Sharing out the kinetic energy in H₈⁷⁺ as an eclipsed trigonal dumbbell

Nucleus 1 (charge 1) is at (0,0,0.48); nucleus 2 (charge 1) is at (0,0,−0.48); nuclei 3–5 (charge 1) are at height z = 0.96, 0.48 from the z axis, at azimuths 0°, 120° and 240°; nuclei 6–8 (charge 1) are at height z = −0.96, 0.48 from the z axis, at azimuths 0°, 120° and 240°. They are held fixed. An electron in ℝ³, at distances r₁, …, r₈ from them, has H = −½Δ − 1/r₁ − … − 1/r₈ in atomic units. How well do fragments of fewer than 8 nuclei bound its ground energy E from below?

Bounds are rounded outwards (lower ones down, upper ones up). Gaps, and the percentages of them closed, come from the printed bounds.

The point group D₃h makes the sites within {1,2} and {3–8} equivalent. The distances are
site | to 1 | to 2 | to 3 | to 4 | to 5 | to 6 | to 7 | to 8
1 | 0 | 0.96 | 0.679 | 0.679 | 0.679 | 1.52 | 1.52 | 1.52
3 | 0.679 | 1.52 | 0 | 0.831 | 0.831 | 1.92 | 2.09 | 2.09

If H is an average of Hamiltonians with charges on fewer sites, E is at least the average of their ground energies, since H's ground state is a trial state for each of these fragments. If each fragment's weight is shared among its images under D₃h, it's enough to match the total charges 2 on {1,2} and 6 on {3–8}. Single atoms do best with charge 8 each and the weights 1/4 and 3/4, which gives E ≥ −32. For more sites, a search with linear programs picks weights, and charges in steps of 0.5. Beyond pairs it skips some sets of sites, favouring the most spread out. Pairs are certified in spheroidal coordinates, larger fragments by Birman–Schwinger.

With nearest-neighbour pairs:
−½Δ − 2/r₁ − 6/r₃ (sites 0.679 apart) ≥ −20.99, weight 1
Its images average to H, so E ≥ −20.99.

With all pairs:
−½Δ − 4/r₁ − 4/r₆ (sites 1.52 apart) ≥ −10.82, weight 1/2
−½Δ − 4/r₃ − 4/r₇ (sites 2.09 apart) ≥ −9.95, weight 1/2
The charges add up: (1/2)(4) = 2 on {1,2}; (1/2)(4) + (1/2)(8) = 6 on {3–8}. So E ≥ −(1/2)(10.82) − (1/2)(9.95) ≥ −10.39.

With triples:
−½Δ − 3/r₁ − 2/r₆ − 2.5/r₇ (sites 1.52, 1.52, 0.831 apart) ≥ −8.09, weight 5/18
−½Δ − 3.5/r₁ − 2.5/r₆ − 3/r₇ ≥ −10.47, weight 1/3
−½Δ − 2/r₃ − 2.5/r₄ − 3/r₈ (sites 0.831, 2.09, 2.09 apart) ≥ −7.33, weight 7/18
The charges add up: (5/18)(3) + (1/3)(3.5) = 2 on {1,2}; (5/18)(4.5) + (1/3)(5.5) + (7/18)(7.5) = 6 on {3–8}. So E ≥ −(5/18)(8.09) − (1/3)(10.47) − (7/18)(7.33) ≥ −8.59.

With quadruples:
−½Δ − 2/r₁ − 2/r₃ − 2/r₇ − 2/r₈ (sites 0.679, 1.52, 1.52, 2.09, 2.09, 0.831 apart) ≥ −7.68, weight 1
Its images average to H, so E ≥ −7.68.

All 8 nuclei together, with 16 Sturmian shells each, give −7.1663 ≤ E ≤ −7.1639 in 2.8 s. Gaps are measured from −7.1639.
fragments | site sets tried | lower | gap/(−E) | previous gap closed | added time
atoms | 2 | −32 | 347% | – | –
nearest-neighbour pairs | 1 | −20.99 | 193% | 44% | 0.3 s
all pairs | 6 | −10.39 | 45% | 77% | 0.4 s
triples | 6 | −8.59 | 20% | 56% | 17 s
quadruples | 8 | −7.68 | 7.2% | 64% | 14 s

By weight, the chosen pairs are 1.81 apart, against 1.34 over all 28 pairs. Searching again without one pair and its equivalents takes −10.39 to −10.71 for {1,6} and −10.48 for {3,7}. The pair bound lets each fragment choose its own state, with these uncertified moments:
state | ⟨−½Δ⟩ | ⟨1/r⟩ at 1,2 | ⟨1/r⟩ at 3–8
{1,6}, charges 4, 4 | 7.36 | 2.27 | 2.27
{3,7}, charges 4, 4 | 7.83 | – | 2.22
all 8 | 1.9 | 1.48 | 1.02
On average they pay 7.60 of kinetic energy for 18.0 of attraction, where the real state pays 1.9 for 9.1.

The nuclei repel by at least 25.48, so the −20.99 from nearest-neighbour pairs, unlike the atoms' bound, puts this geometry above −0.5, the energy of hydrogen and 7 distant bare nuclei.